Which of these steps are valid? Checking proposed lower bounds for the ³D° energy of Rh³⁹⁺

In Rh³⁹⁺, N = 6 electrons move around a fixed nucleus of charge Z = 45. In atomic units their nonrelativistic Hamiltonian is H = Σ h_i + Σ 1/r_ij, with h = −½∇² − Z/r and the second sum over the 15 pairs. We bound E, the lowest energy with total spin S = 1, orbital angular momentum L = 2 and odd parity, in the continuum and not just in a basis set. H conserves those and the z components of S and L, so we fix them all. States and levels of H always mean those of this sector. Working is shown rounded, but the final bounds have been verified in interval arithmetic from the exact integrals. Bounds on E are rounded outwards, and other bounds may be too. Some working uses unrounded values, so its last digits may not match, and a number printed as zero may only be small.

Shells and pairs
The levels of h are −Z²/2n², which is −1012.5 for the K shell (1s) and −253.125 for the L shell (2s and 2p). Call everything orthogonal to them external, or X. There h ≥ −Z²/18 = −112.5. The lowest occupation of the shells is K²L⁴, with a one-electron energy of −(3/2)Z² = −3037.5. Its only ³D° term comes from the configuration 1s² 2s 2p³. Call it Φ. Here are the hydrogenic pair states, with the mean number of pairs that Φ has in each.
pair | number | ⟨r₁₂⟩ | ⟨1/r₁₂⟩
1s² ¹S | 1 | 0.04861 | 28.12
1s2s ¹S | 1/2 | 0.1371 | 10.43
1s2s ³S | 3/2 | 0.1391 | 8.457
1s2p ¹P° | 3/2 | 0.1135 | 11.69
1s2p ³P° | 9/2 | 0.1196 | 10.16
2s² ¹S | 0 | 0.1881 | 6.768
2s2p ¹P° | 1/2 | 0.1495 | 8.613
2s2p ³P° | 5/2 | 0.1979 | 5.977
2p² ¹S | 0 | 0.1518 | 9.756
2p² ³P | 3/2 | 0.1604 | 7.383
2p² ¹D | 3/2 | 0.1570 | 8.332
The pairs 2s² ¹S and 2p² ¹S have the same symmetry. The element between them is 0.04195 for r₁₂.

The upper bound
Summed over the pairs, the repulsion is 28.12 + (1/2)·10.43 + (3/2)·8.457 + (3/2)·11.69 + (9/2)·10.16 + (1/2)·8.613 + (5/2)·5.977 + (3/2)·7.383 + (3/2)·8.332 = 152.1, so the hydrogenic state has the energy −2885.4. With Z − q in place of Z in its orbitals, it has −(3/2)(Z² − q²) + 3.380(Z − q). That is least at q = 1.13, and gives E ≤ −2887.3. Hydrogenic orbitals with the separate charges 44.6 for 1s, 43.4 for 2s and 42.4 for 2p, made orthogonal in order of n, give E ≤ −2888.6.

A valid lower bound to start from
Bazley's inequality says that 1/r₁₂ ≥ Π(Π r₁₂ Π)⁻¹Π for any projector Π on pair states. For each pair we may choose Π according to where the other electrons are, since that commutes with everything that acts on the pair. Take Π to project on the KK, KL or LL pair states, whichever makes the number of K electrons 2. The resulting Hamiltonian conserves the occupation of the shells. With two K electrons, each pair within the K and L shells keeps a repulsion of 1/⟨r₁₂⟩. The exception is 2s² ¹S with 2p² ¹S, whose 2 × 2 matrix has to be inverted. That gives them 5.665 and 7.019, with −1.565 between them. All other pairs keep nothing.

Φ keeps a repulsion of 20.57 + (1/2)·7.293 + (3/2)·7.187 + (3/2)·8.809 + (9/2)·8.362 + (1/2)·6.690 + (5/2)·5.053 + (3/2)·6.234 + (3/2)·6.370 = 120.7, which gives an energy of −2916.8. Each other occupation that occurs in the sector has a floor under its energy.
occupation | one-electron energy ≥ | lowest term | repulsion kept | floor
K²L³X | −2896.9 | 1s² 2s² 2p with 1s² 2p³ ²P° | 82.8 | −2814.1
K²L²X² | −2756.2 | 1s² 2s² with 1s² 2p² ¹S | 54.7 | −2701.5
Of the remaining occupations that symmetry doesn't rule out, K²LX³ has the lowest floor, −2580.6.
So −2916.8 ≤ E ≤ −2888.6. Here, as exercises, are some proposals for other steps that a proof might take. We set them knowing the answers, and any of them may be wrong on purpose. An operator inequality has to hold in every state, so one test function can refute it, but only an argument can confirm it.

Proposal 1
Remove the angles, with 1/r₁₂ ≥ 0.7/√(r₁² + r₂²).
Check: The mean of 1/r₁₂ over directions is 1/max(r₁, r₂), which has the sum 158 in Φ. But the inequality has to hold in every direction. With the electrons on opposite sides at the same radius r, it needs 1/2r ≥ 0.7/(√2 r). That is the worst case, since r₁₂ ≤ r₁ + r₂ ≤ √2 √(r₁² + r₂²). So the step is valid, but it keeps less than 0.7·158 = 111 in Φ.

Proposal 2
Suppose that an outer electron feels the screening potential 5/(r + 0.033). Make its levels exactly solvable, with 5/(r + 0.033) ≥ 4/r − 0.046/r².
Check: Multiplied by r²(r + 0.033), this says that 1.00r² − 0.0860r + 0.00152 ≥ 0. That needs 0.0860 to be at most 2√(1.00·0.00152) = 0.0779. So the step is false. At r = 0.0430 the two sides are 65.8 and 68.1.

Proposal 3
Use the screened 2p orbitals of charge 42.4, with projector p, in place of the hydrogenic ones. For l = 1, bound the one-electron operator by h ≥ −256.62p − 140(1 − p).
Check: In the screened orbital itself ⟨h⟩ = −252.28, so no harm shows there. But h couples it to other orbitals. Its squared overlap with the true 2p is [4·42.4·45/87.4²]⁵ = 0.99558. In the true orbital the left side is −253.12, and the right side is −256.62·0.99558 − 140·0.00442 = −256.10. To find a valid coefficient, note that h + 140 has one negative level with l = 1, and that the next level of h is −112.5. So the mean of its inverse in the screened orbital is at most G = −0.99558/113.1 + 0.00442/27.5 = −0.008640. Since that is negative, h + 140 ≥ p/G. Any coefficient of p up to −140 + 1/G = −255.74 is therefore valid, and so is the step.

Proposal 4
Keep part of the repulsion in all the other pair states too. With ψ = 2p² ³P, V = 1/r₁₂ and Q = 1 − |ψ⟩⟨ψ|, use V ≥ 4.08|ψ⟩⟨ψ| + 0.6QVQ.
Check: Bazley's loss Δ = 7.383 − 1/0.1604 = 1.15 is a Schur complement: it is what the coupling QVψ costs when all of QVQ is there to resist it. With only 0.4 of QVQ left, the cost is Δ/0.4 = 2.87, and it is reached by f = [1 + c(r₁₂ − ⟨r₁₂⟩)]ψ with c = 1/(0.4⟨r₁₂⟩) = 15.6. So ψ can keep up to 4.510, and the step is valid.

Proposal 5
The same floors, taken over all terms, show that the ground-state energy of Rh⁴⁰⁺ is at least −2701.7. Another electron only adds repulsion, so E is at least that too.
Check: It adds attraction as well. Our trial state has −2888.6, which is lower, so the step is false. For ground states the inequality runs the other way, since the new electron can go to infinity.

Proposal 6
Give both ψ = 2p² ¹D and the excited pair ψ′ = 2p3p ¹D some repulsion, with 1/r₁₂ ≥ 5.75|ψ⟩⟨ψ| + 3.1|ψ′⟩⟨ψ′|.
Check: The mean distances are 0.1570 and 0.2954, whose inverses are 6.37 and 3.38, so each term would be valid alone. But the two states have the same symmetry, and r₁₂ has an element of size 0.0427 between them. The sum is valid exactly if the 2 × 2 matrix of r₁₂ is at most diag(1/5.75, 1/3.1). The diagonal margins are 0.0169 and 0.0271, and their geometric mean, 0.0214, has to be at least that element. So the step is false. The second coefficient would have to come down to 1/(0.2954 + 0.0427²/0.0169) = 2.48.

Proposal 7
Bound the repulsion from above by the kinetic energy, so as to control a term of the wrong sign. For singlet pairs such as 1s² ¹S, use 1/r₁₂ ≤ 0.018(−½∇₁² − ½∇₂²) + 11.
Check: In that state the two sides are 28.1 and 47.5. The pair's kinetic energy is that of its centre of mass, which can be as small as we like, plus −∇² in the relative position. A singlet's relative motion has even angular momentum, at least l = 0. So we need the lowest such level of the hydrogenic operator −0.018∇² − 1/r, which is −1/(4·0.018) = −13.9, to be at least −11. The step is false.